Rabi model: lowest level of a sector

A doublet (σz = ±1, σ₊ = σ₋† = |↑⟩⟨↓|) couples to an untruncated oscillator a. In units of a's quantum,
H = a†a + 0.1σz + 0.6(a + a†)(σ₊ + σ₋).
Enclose the lowest energy E among the states that H connects to |0,↓⟩ (no quanta).

Bounds are rounded outwards (lower ones down, upper ones up). Gaps, misses and percentage errors come from the printed numbers.

aσ₊ annihilates |0,↓⟩, and a†σ₊ and a†σ₋ alternately generate |0,↓⟩, |1,↑⟩, |2,↓⟩, |3,↑⟩, |4,↓⟩, …. In this chain d(n) = ⟨n|H|n⟩ and β(n) = ⟨n−1|H|n⟩², counting sites from 0.
|2j,↓⟩: d(2j) = 2j − 0.1, β(2j) = 0.36(2j).
|2j+1,↑⟩: d(2j+1) = (2j+1) + 0.1 = 2j + 1.1, β(2j+1) = 0.36(2j+1).
Thus d = −0.1, 1.1, 1.9, 3.1, 3.9, 5.1, 5.9, 7.1, … and β = 0, 0.36, 0.72, 1.08, 1.44, 1.8, 2.16, 2.52, ….

For any weight q > 0, a link can lower the energy by at most qψ(n)² + (β/q)ψ(n−1)², by a completed square. So H ≥ diag R, with R(n) = d(n) − q(n) − β(n+1)/q(n+1) and q(0) = 0. The weights q(2j) = 2j and q(2j+1) = 2j+1 give
R(2j) = 2j − 0.1 − 2j − 0.36 = −0.46,
R(2j+1) = 2j + 1.1 − (2j+1) − 0.36 = −0.26.
So R = −0.46, −0.26, −0.46, −0.26, −0.46, … and E ≥ R(0) = −0.46.

Now keep sites 0 to 4 exact. For the tail, q(2j) = 0.9(2j) and q(2j+1) = 0.9(2j+1) give
R(2j) = 2j − 0.1 − 0.9(2j) − 0.4 = 0.2j − 0.5,
R(2j+1) = 2j + 1.1 − 0.9(2j+1) − 0.4 = 0.2j − 0.2.
Beyond site 4, R(n) ≥ R(6) = 0.1 ≥ x = −0.415, so there the pivots of H − x, eliminated inwards by p(n) = d(n) − x − β(n+1)/p(n+1), are at least q(n). From q(5) = 4.5, rounding down:
p(4): 4.315 − 1.8/4.5 → 3.915
p(3): 3.515 − 1.44/3.915 → 3.147
p(2): 2.315 − 1.08/3.147 → 1.971
p(1): 1.515 − 0.72/1.971 → 1.149
p(0): 0.315 − 0.36/1.149 → 0.001
All are positive, so E ≥ −0.415. The state ψ = (50, −26, 11, −4, 1) has Σψ² = 3314 and Σdψ² = −250 + 743.6 + 229.9 + 49.6 + 3.9 = 777, and the links subtract 2(1300√0.36 + 286√0.72 + 44√1.08 + 4√1.44) ≥ 2146.4, so ⟨H⟩ ≤ (777 − 2146.4)/3314 ≤ −0.413.

The coupling lowers the level by S = d(0) − E ≈ 0.314. Each row is a separate certificate, whose pivots keep more digits than the worked ones.
last site kept | lower (pivots) | upper (chain cut there) | gap/S | time
1 | −0.422 | −0.348 | 0.24 | 3 ms
2 | −0.416 | −0.402 | 0.045 | 3 ms
3 | −0.4137 | −0.4122 | 0.0048 | 3 ms
4 | −0.41356 | −0.41341 | 4.8e-4 | 3 ms
6 | −0.41353778 | −0.41353718 | 1.9e-6 | 4 ms
7 | −0.413537703 | −0.413537672 | 9.9e-8 | 4 ms

The bound −0.46 misses by 15% of S, of which 90.2% is ⟨R⟩ − R(0) and 9.8% the dropped squares. Uncertified, ⟨a†a⟩ ≈ 0.296 and ⟨σz⟩ ≈ −0.581.

Second-order perturbation theory about site 0 gives −0.1 − 0.36/1.2 ≈ −0.400, which is too high by 4.3% of S. Fourth order adds (0.36/1.2²)(0.36/1.2 − 0.72/2) ≈ −0.015, and the sum, −0.415, is too low by 0.47% of S. Without the odd links (rotating-wave approximation) the lowest level is the unpaired |0,↓⟩, at −0.1, which is too high by 100% of S.

With the couplings scaled by λ, new round weights, and the miss and S taken from each row's upper bound:
λ | bound from the least R | E | its miss/S
0.25 | −0.12250 | [−0.11881, −0.11880] | 20%
0.5 | −0.1900 | [−0.1760, −0.1759] | 19%
1.5 | −0.9100 | [−0.8337, −0.8336] | 10%
2 | −1.5400 | [−1.4479, −1.4478] | 6.8%
3 | −3.3400 | [−3.2410, −3.2409] | 3.2%